Ground-state bootstrap of an anharmonic well in a magnetic field

A spinless particle of unit mass and charge moves in ℝ², with ħ = 1, in a uniform field B = 0.5 across the plane. H = ½(p − A)² + V, with A = ½B(−y, x) and
  V = x² + 0.5x⁴ + 0.5y² + 0.5x²y².
Bound the ground energy E₀ on both sides.

Bounds, including those on trial energies, are rounded outwards (lower ones down, upper ones up). Widths and growth factors come from the printed numbers, and keep two significant digits.

Expanded,
  H = 0.5p_x² + 0.5p_y² − 0.25xp_y + 0.25yp_x + 0.5x⁴ + 0.5x²y² + 1.03125x² + 0.53125y².
Means are averaged over the symmetries (x, y) → (−x, −y); y → −y with complex conjugation. The equations of motion are
  i[H, x] = p_x + 0.25y
  i[H, y] = p_y − 0.25x
  i[H, p_x] = 0.25p_y − 2x³ − xy² − 2.0625x
  i[H, p_y] = −0.25p_x − x²y − 1.0625y
and stationarity gives
  O = xy: ⟨xp_y⟩ + ⟨yp_x⟩ − 0.25⟨x²⟩ + 0.25⟨y²⟩ = 0
  O = xp_x: (16⟨p_x²⟩ + 4⟨xp_y⟩ + 4⟨yp_x⟩ − 32⟨x⁴⟩ − 16⟨x²y²⟩ − 33⟨x²⟩)/16 = 0
  O = yp_y: (16⟨p_y²⟩ − 4⟨xp_y⟩ − 4⟨yp_x⟩ − 16⟨x²y²⟩ − 17⟨y²⟩)/16 = 0
No operator lowers the ground energy, so ⟨O†[H, O]⟩ ≥ 0:
  O = x − iy: −⟨xp_y⟩ + ⟨yp_x⟩ + 0.25⟨x²⟩ + 0.25⟨y²⟩ + 1 ≥ 0
  O = p_x + ip_y: (−4⟨p_x²⟩ − 4⟨p_y²⟩ + 32⟨x³p_y⟩ − 16⟨x²yp_x⟩ + 16⟨xy²p_y⟩ + 33⟨xp_y⟩ − 17⟨yp_x⟩ + 56⟨x²⟩ + 8⟨y²⟩ + 25)/16 ≥ 0
  O = p_x − ip_y: (4⟨p_x²⟩ + 4⟨p_y²⟩ − 32⟨x³p_y⟩ + 16⟨x²yp_x⟩ − 16⟨xy²p_y⟩ − 33⟨xp_y⟩ + 17⟨yp_x⟩ + 56⟨x²⟩ + 8⟨y²⟩ + 25)/16 ≥ 0
  O = p_x − ix: (−32⟨p_x²⟩ + 8⟨xp_y⟩ − 8⟨yp_x⟩ − 64⟨x⁴⟩ − 32⟨x²y²⟩ + 30⟨x²⟩ + 16⟨y²⟩ + 49)/32 ≥ 0
  O = p_y − iy: (−32⟨p_y²⟩ + 8⟨xp_y⟩ − 8⟨yp_x⟩ − 32⟨x²y²⟩ + 16⟨x²⟩ − 34⟨y²⟩ + 33)/32 ≥ 0
Products of x and p are Weyl-ordered.

The lowest Landau level and V ≥ 0 give E₀ ≥ 0.25. With mixed moments, H equals 1.27 + 0.5x²y² + Σ v†Gv, where the positive pivots of G's Gaussian elimination show that it is a sum of squares:
  v = (x², 1), G = [0.5, −0.154375; −0.154375, 0.06], pivots ≈ 0.50, 0.012
    v†Gv = 0.5x⁴ − 0.30875x² + 0.06
  v = (p_y, ip_x, iy, x), G = [0.5, −0.094, −0.514, −0.125; −0.094, 0.5, 0.125, 0.816; −0.514, 0.125, 0.53125, 0.175; −0.125, 0.816, 0.175, 1.34], pivots ≈ 0.50, 0.48, 0.0012, 0.0066
    v†Gv = 0.5p_x² + 0.5p_y² − 0.25xp_y + 0.25yp_x + 1.34x² + 0.53125y² − 1.33
So E₀ ≥ 1.27.

By themselves, squares O†O with O above weight 2 add nothing, since their leading terms can't cancel. They count in the rows that impose both ⟨O†O⟩ ≥ 0 and ⟨O†[H, O]⟩ ≥ 0. The weights are 1 for x and y and 2 for each momentum. The table has the least and greatest ⟨H⟩ that the constraints allow, for all O up to a weight, from exactly checked semidefinite duals. The width between them is relative to E₀ − min V ≈ 1.42.

constraints | free moments | lower | upper | width | seconds
squares only | 9 | 1.28 | none | — | 0.04
both, weight 2 | 7 | 1.28 | 1.65 | 0.26 | 0.06
both, weight 3 | 15 | 1.41838 | 1.4240 | 0.0040 | 0.1
both, weight 4 | 24 | 1.41876413 | 1.418779 | 1.0×10⁻⁵ | 0.2
both, weight 5 | 39 | 1.41876508 | 1.41876510 | 1.4×10⁻⁸ | 1

A trial state with 46 oscillator states a mode gives E₀ ≤ 1.41876509. With constraints left out at weight 3, each bound's distance from the opposite end of the best interval, [1.41876508, 1.41876509], grows by the factor in brackets:

restriction | lower | upper
momenta appear in no product | 1.4171 (×4.3) | 1.58 (×31)
no O above weight 2 mixes variables | 1.367 (×130) | 1.494 (×14)
⟨O†[H, O]⟩ ≥ 0 only to weight 2, stationarity kept | 1.28 (×360) | 1.65 (×44)
⟨O†O⟩ only to weight 2 | 1.31 (×280) | 1.58 (×31)

With ⟨H⟩ at most the trial state's energy, the constraints bound other means, beside uncertified values.

mean of | certified at weight 3 | an optimum with squares only
L = xp_y − yp_x | [0.01315, 0.01368] | 0.011
x² + y² | [0.6955, 0.6970] | 0.80
x² − y² | [−0.1928, −0.1914] | −0.19
(x² + y²)² | [0.984, 0.995] | not fixed

The trial states (x + iy)ᵐ exp(−(x² + y²)/4v) have energies
  m = 0: 0.25/v + 1.5625v + 2v² ≤ 1.483 at v = 0.3
  m = 1: 0.5/v − 0.25 + 3.125v + 6v² ≤ 2.882 at v = 0.28
At B = 0, weight 3 and a trial state put the ground energy in [1.39818, 1.39858], so the diamagnetic shift is in [0.020185, 0.020586]. In other fields, at weight 3:

B | E₀ | ⟨xp_y − yp_x⟩
0.25 | [1.4032, 1.4092] | [0.0057, 0.0084]
0.75 | [1.4433, 1.4484] | [0.0190, 0.0218]
1 | [1.4776, 1.4822] | [0.0249, 0.0279]